Four spins coupled to three boson modes

X and Z are Pauli matrices, a string is a product of them, and a₁, a₂ and a₃ annihilate bosons. Enclose the lowest eigenvalue E₀ of
  (a) H = −2X₁ − 2X₂ − 3X₃ − X₄ + a₁†a₁ + (a₁ + a₁†)(Z₁ + Z₂ + 2Z₃) + a₂†a₂ + (a₂ + a₂†)(2Z₁ + 2Z₂ − Z₄) + 4a₃†a₃ + (a₃ + a₃†)(−Z₂ − Z₃ + Z₄)
  (b) H = −4X₁ − 3X₂ − 4X₃ − X₄ + 2a₁†a₁ + (a₁ + a₁†)(Z₁ + 2Z₂ + Z₃) + a₂†a₂ + (a₂ + a₂†)(2Z₁ + Z₂ + 2Z₄) + 2a₃†a₃ + (a₃ + a₃†)(−Z₂ + Z₃ − Z₄)
  (c) H = −3X₁ − 2X₂ − X₃ − X₄ + 2a₁†a₁ + (a₁ + a₁†)(Z₁ + 2Z₂ + Z₃) + a₂†a₂ + (a₂ + a₂†)(−Z₁ + 2Z₂ + 2Z₄) + a₃†a₃ + (a₃ + a₃†)(2Z₂ + Z₃ + 2Z₄)

Bounds are rounded outwards (lower ones down, upper ones up). Percentages come from the rounded numbers as printed.

(a) A mode of frequency ω that couples to a spin operator Q has ωa†a + (a + a†)Q = ω(a + Q/ω)†(a + Q/ω) − Q²/ω. The first term is nonnegative, and is dropped. Here Q²/ω is
  (Z₁ + Z₂ + 2Z₃)²/1 = 6 + 2Z₁Z₂ + 4Z₁Z₃ + 4Z₂Z₃, for a₁
  (2Z₁ + 2Z₂ − Z₄)²/1 = 9 + 8Z₁Z₂ − 4Z₁Z₄ − 4Z₂Z₄, for a₂
  (−Z₂ − Z₃ + Z₄)²/4 = 3/4 + (1/2)Z₂Z₃ − (1/2)Z₂Z₄ − (1/2)Z₃Z₄, for a₃
so H ≥ −63/4 + K, with K = −2X₁ − 2X₂ − 3X₃ − X₄ − 10Z₁Z₂ − 4Z₁Z₃ − (9/2)Z₂Z₃ + 4Z₁Z₄ + (9/2)Z₂Z₄ + (1/2)Z₃Z₄. On any set of mutually anticommuting strings P, Σ⟨P⟩² ≤ 1, because the operator Σ⟨P⟩P has the mean Σ⟨P⟩² and squares to that same number. These inequalities can be added with weights. The weighted sets
  11 × {X₁, Z₁Z₂}
  4 × {X₂, Z₁Z₂}
  6 × {X₃, Z₁Z₃}
  7 × {X₃, Z₂Z₃}
  6 × {X₄, Z₁Z₄}
  7 × {X₂, Z₂Z₄}
  1 × {X₃, Z₃Z₄}
add up to 11⟨X₁⟩² + 11⟨X₂⟩² + 14⟨X₃⟩² + 6⟨X₄⟩² + 15⟨Z₁Z₂⟩² + 6⟨Z₁Z₃⟩² + 7⟨Z₂Z₃⟩² + 6⟨Z₁Z₄⟩² + 7⟨Z₂Z₄⟩² + ⟨Z₃Z₄⟩² ≤ 42. By Cauchy–Schwarz, with each squared coupling divided by its coefficient in that sum,
  ⟨K⟩² ≤ 42·(4/11 + 4/11 + 9/14 + 1/6 + 100/15 + 16/6 + (81/4)/7 + 16/6 + (81/4)/7 + (1/4)/1) = 18085/22,
so E₀ ≥ −44.4214.

For an upper bound, give the spins (⟨Z⟩, ⟨X⟩) = (1, 0), (1, 0), (0.96, 0.28), (−1, 0), so that ⟨Q⟩ is 3.92 for a₁, 5 for a₂ and −2.96 for a₃. A coherent state with a = −⟨Q⟩/ω adds −⟨Q⟩²/ω, and ⟨H⟩ = −3·0.28 − 15.3664 − 25 − 0.25·8.7616 = −43.3968.

Hence −44.4214 ≤ E₀ ≤ −43.3968, a gap of 2.4% of the trial energy's depth below the mean over all spin states with no bosons (at 0).

(b) Here Q²/ω is
  (Z₁ + 2Z₂ + Z₃)²/2 = 3 + 2Z₁Z₂ + Z₁Z₃ + 2Z₂Z₃, for a₁
  (2Z₁ + Z₂ + 2Z₄)²/1 = 9 + 4Z₁Z₂ + 8Z₁Z₄ + 4Z₂Z₄, for a₂
  (−Z₂ + Z₃ − Z₄)²/2 = 3/2 − Z₂Z₃ + Z₂Z₄ − Z₃Z₄, for a₃
so H ≥ −27/2 + K, with K = −4X₁ − 3X₂ − 4X₃ − X₄ − 6Z₁Z₂ − Z₁Z₃ − Z₂Z₃ − 8Z₁Z₄ − 5Z₂Z₄ + Z₃Z₄. The weighted sets
  5 × {X₁, Z₁Z₂}
  3 × {X₂, Z₁Z₂}
  2 × {X₃, Z₁Z₃}
  2 × {X₃, Z₂Z₃}
  8 × {X₁, Z₁Z₄}
  3 × {X₄, Z₁Z₄}
  7 × {X₂, Z₂Z₄}
  2 × {X₃, Z₃Z₄}
add up to 13⟨X₁⟩² + 10⟨X₂⟩² + 6⟨X₃⟩² + 3⟨X₄⟩² + 8⟨Z₁Z₂⟩² + 2⟨Z₁Z₃⟩² + 2⟨Z₂Z₃⟩² + 11⟨Z₁Z₄⟩² + 7⟨Z₂Z₄⟩² + 2⟨Z₃Z₄⟩² ≤ 32. By Cauchy–Schwarz,
  ⟨K⟩² ≤ 32·(16/13 + 9/10 + 16/6 + 1/3 + 36/8 + 1/2 + 1/2 + 64/11 + 25/7 + 1/2) = 3286544/5005,
so E₀ ≥ −39.1253.

For an upper bound, give the spins (⟨Z⟩, ⟨X⟩) = (0.96, 0.28), (0.96, 0.28), (0.28, 0.96), (1, 0), so that ⟨Q⟩ is 3.16 for a₁, 4.88 for a₂ and −1.68 for a₃. Then ⟨H⟩ = −4·0.28 − 3·0.28 − 4·0.96 − 0.5·9.9856 − 23.8144 − 0.5·2.8224 = −36.0184.

Hence −39.1253 ≤ E₀ ≤ −36.0184, a gap of 8.6% of the trial energy's depth below the mean over all spin states with no bosons (at 0).

(c) Here Q²/ω is
  (Z₁ + 2Z₂ + Z₃)²/2 = 3 + 2Z₁Z₂ + Z₁Z₃ + 2Z₂Z₃, for a₁
  (−Z₁ + 2Z₂ + 2Z₄)²/1 = 9 − 4Z₁Z₂ − 4Z₁Z₄ + 8Z₂Z₄, for a₂
  (2Z₂ + Z₃ + 2Z₄)²/1 = 9 + 4Z₂Z₃ + 8Z₂Z₄ + 4Z₃Z₄, for a₃
so H ≥ −21 + K, with K = −3X₁ − 2X₂ − X₃ − X₄ + 2Z₁Z₂ − Z₁Z₃ − 6Z₂Z₃ + 4Z₁Z₄ − 16Z₂Z₄ − 4Z₃Z₄. The weighted sets
  2 × {X₁, Z₁Z₂}
  1 × {X₁, Z₁Z₃}
  3 × {X₂, Z₂Z₃}
  2 × {X₃, Z₂Z₃}
  4 × {X₁, Z₁Z₄}
  9 × {X₂, Z₂Z₄}
  6 × {X₄, Z₂Z₄}
  4 × {X₃, Z₃Z₄}
add up to 7⟨X₁⟩² + 12⟨X₂⟩² + 6⟨X₃⟩² + 6⟨X₄⟩² + 2⟨Z₁Z₂⟩² + ⟨Z₁Z₃⟩² + 5⟨Z₂Z₃⟩² + 4⟨Z₁Z₄⟩² + 15⟨Z₂Z₄⟩² + 4⟨Z₃Z₄⟩² ≤ 31. By Cauchy–Schwarz,
  ⟨K⟩² ≤ 31·(9/7 + 4/12 + 1/6 + 1/6 + 4/2 + 1 + 36/5 + 16/4 + 256/15 + 16/4) = 121148/105,
so E₀ ≥ −54.9675.

For an upper bound, give the spins (⟨Z⟩, ⟨X⟩) = (0.96, 0.28), (−1, 0), (−1, 0), (−1, 0), so that ⟨Q⟩ is −2.04 for a₁, −4.96 for a₂ and −5 for a₃. Then ⟨H⟩ = −3·0.28 − 0.5·4.1616 − 24.6016 − 25 = −52.5224.

Hence −54.9675 ≤ E₀ ≤ −52.5224, a gap of 4.7% of the trial energy's depth below the mean over all spin states with no bosons (at 0).